Critical couplings of the well r²e^(−r) + 4e^(−2r), from Birman–Schwinger traces

In the continuum in three dimensions, H = −∇² − g v(r) (ħ = 1, mass ½), with v(r) = r²e^(−r) + 4e^(−2r). Bound states with ℓ = 0 appear at couplings g₁ < g₂ < …. Bound the first two from the sums Tₙ = Σⱼ gⱼ⁻ⁿ, then repeat for v multiplied by e^(−r) and for v multiplied by r.

Bounds are rounded outwards (lower ones down, upper ones up). Percentages come from the printed numbers.

At zero energy the reduced radial function obeys f″ = −g v f. Starting from f(∞) = 1, it is regular when the Jost function D(g) = f(0) vanishes. In f = Σ(−g)ⁿfₙ, with f₀ = 1, each fₙ₊₁ is v fₙ integrated twice from infinity. With D = Σ(−g)ⁿdₙ:

v f₀ = r²e^(−r) + 4e^(−2r)
f₁ = (6 + 4r + r²)e^(−r) + e^(−2r)
d₁ = 6 + 1 = 7
v f₁ = (6r² + 4r³ + r⁴)e^(−2r) + (24 + 16r + 5r²)e^(−3r) + 4e^(−4r)
f₂ = (57/8 + 21r/2 + 27r²/4 + 2r³ + r⁴/4)e^(−2r) + (38/9 + 68r/27 + 5r²/9)e^(−3r) + e^(−4r)/4
d₂ = 57/8 + 38/9 + 1/4 = 835/72 ≈ 11.59722
v f₂ = (57r²/8 + 21r³/2 + 27r⁴/4 + 2r⁵ + r⁶/4)e^(−3r) + (57/2 + 42r + 281r²/9 + 284r³/27 + 14r⁴/9)e^(−4r) + (152/9 + 272r/27 + 89r²/36)e^(−5r) + e^(−6r)
f₃ = (10283/2916 + 3983r/486 + 1883r²/216 + 833r³/162 + 191r⁴/108 + r⁵/3 + r⁶/36)e^(−3r) + (9487/2304 + 1573r/288 + 101r²/32 + 23r³/27 + 7r⁴/72)e^(−4r) + (29041/33750 + 1627r/3375 + 89r²/900)e^(−5r) + e^(−6r)/36
d₃ = 10283/2916 + 9487/2304 + 29041/33750 + 1/36 ≈ 8.532279
d₄ ≈ 3.537083, d₅ ≈ 0.9395997

Decimals are shown rounded, and later steps use unrounded values. D is the determinant Π(1 − g/gⱼ) of a positive kernel, so T₁ = d₁, T₂ = d₁T₁ − 2d₂, and so on by Newton's identities:

T₂ = 49 − 835/36 = 929/36 ≈ 25.80556
T₃ = 6503/36 − 5845/72 + 995205071/38880000 ≈ 125.0552
T₄ ≈ 875.3862 − 299.2728 + 59.7260 − 14.1483 ≈ 621.6911
T₅ ≈ 3101.663

Positivity means Tₙ^(−1/n) < g₁ < Tₙ₋₁/Tₙ. By Bonferroni's inequalities, the first zero of D cut off at order n is a lower bound for odd n and an upper one for even n. A validated node count gives 0.20030521 < g₁ < 0.20030522, and brackets give each printed bound's relative error, from the middle of that interval.

n | Tₙ^(−1/n) | Tₙ₋₁/Tₙ | zero at order n
1 | 0.142 (29%) | none | 0.142 (29%)
2 | 0.1968 (1.7%) | 0.272 (36%) | 0.233 (16%)
3 | 0.19997 (0.17%) | 0.2064 (3.0%) | 0.1987 (0.80%)
4 | 0.200265 (0.020%) | 0.20116 (0.43%) | 0.200395 (0.045%)
5 | 0.2003000 (0.0026%) | 0.20044 (0.067%) | 0.2003018 (0.0017%)

Four traces also define a 2×2 Ritz problem, (T₁ − gT₂)(T₃ − gT₄) = (T₂ − gT₃)², or g² − 2.781980g + 0.5180957 = 0. Its roots G₁ ≈ 0.2007138 and G₂ ≈ 2.5813 give g₁ ≤ 0.20072, 2.1 times closer than T₃/T₄, and g₂ ≤ 2.59. Taking G₂⁻⁴ ≈ 0.0225 out of T₄ raises that trace's bound from 0.2002655 to g₁ ≥ 0.2002674, which removes 4.8% of its error. Taking G₁⁻² ≈ 24.823 out of T₂ gives g₂ ≥ 1.00, which is 17% below the node count's g₂ ≈ 1.2049.

For v multiplied by e^(−r):
v f₀ = r²e^(−2r) + 4e^(−3r)
f₁ = (3/8 + r/2 + r²/4)e^(−2r) + 4e^(−3r)/9
d₁ = 3/8 + 4/9 = 59/72 ≈ 0.8194444
v f₁ = (3r²/8 + r³/2 + r⁴/4)e^(−4r) + (3/2 + 2r + 13r²/9)e^(−5r) + 16e^(−6r)/9
f₂ = (57/2048 + 21r/256 + 27r²/256 + r³/16 + r⁴/64)e^(−4r) + (397/3750 + 142r/1125 + 13r²/225)e^(−5r) + 4e^(−6r)/81
d₂ = 57/2048 + 397/3750 + 4/81 ≈ 0.1830814
d₃ ≈ 0.01846335, d₄ ≈ 0.001051937
T₂ = 3481/5184 − 18981881/51840000 = 15828119/51840000 ≈ 0.3053264
T₃ ≈ 0.25019800 − 0.15002505 + 0.05539005 ≈ 0.1555630
T₄ ≈ 0.1274752370 − 0.0558995835 + 0.0151296899 − 0.0042077485 ≈ 0.08249759
Then g² − 20.33153g + 34.63747 = 0, so 1.8659 ≤ g₁ ≤ 1.8769 and, from T₂, 6.82 ≤ g₂ ≤ 18.5.

For v multiplied by r:
v f₀ = r³e^(−r) + 4r e^(−2r)
f₁ = (24 + 18r + 6r² + r³)e^(−r) + (1 + r)e^(−2r)
d₁ = 24 + 1 = 25
v f₁ = (24r³ + 18r⁴ + 6r⁵ + r⁶)e^(−2r) + (96r + 72r² + 25r³ + 5r⁴)e^(−3r) + (4r + 4r²)e^(−4r)
f₂ = (1683/16 + 171r + 1053r²/8 + 123r³/2 + 141r⁴/8 + 3r⁵ + r⁶/4)e^(−2r) + (3824/243 + 2338r/81 + 142r²/9 + 115r³/27 + 5r⁴/9)e^(−3r) + (7/32 + r/2 + r²/4)e^(−4r)
d₂ = 1683/16 + 3824/243 + 7/32 = 942007/7776 ≈ 121.1429
d₃ ≈ 246.7768, d₄ ≈ 276.6497
T₂ = 625 − 942007/3888 = 1487993/3888 ≈ 382.7142
T₃ = 37199825/3888 − 23550175/7776 + 34540856998927/46656000000 ≈ 7279.615
T₄ ≈ 181990.4 − 46363.10 + 6169.420 − 1106.599 ≈ 140690.1
Then g² − 0.8589590g + 0.04172417 = 0, so 0.0516340 ≤ g₁ ≤ 0.051686 and, from T₂, 0.345 ≤ g₂ ≤ 0.808.

In these two cases node counts give g₁ ≈ 1.8672 and 0.0516375, and g₂ ≈ 8.2155 and 0.39900, so g₂/g₁ goes from 6.02 to 4.40 and 7.73. Bargmann's 1/T₁ now falls short of g₁ by 35% and 23%, and T₂^(−1/2) by 3.1% and 1.0%.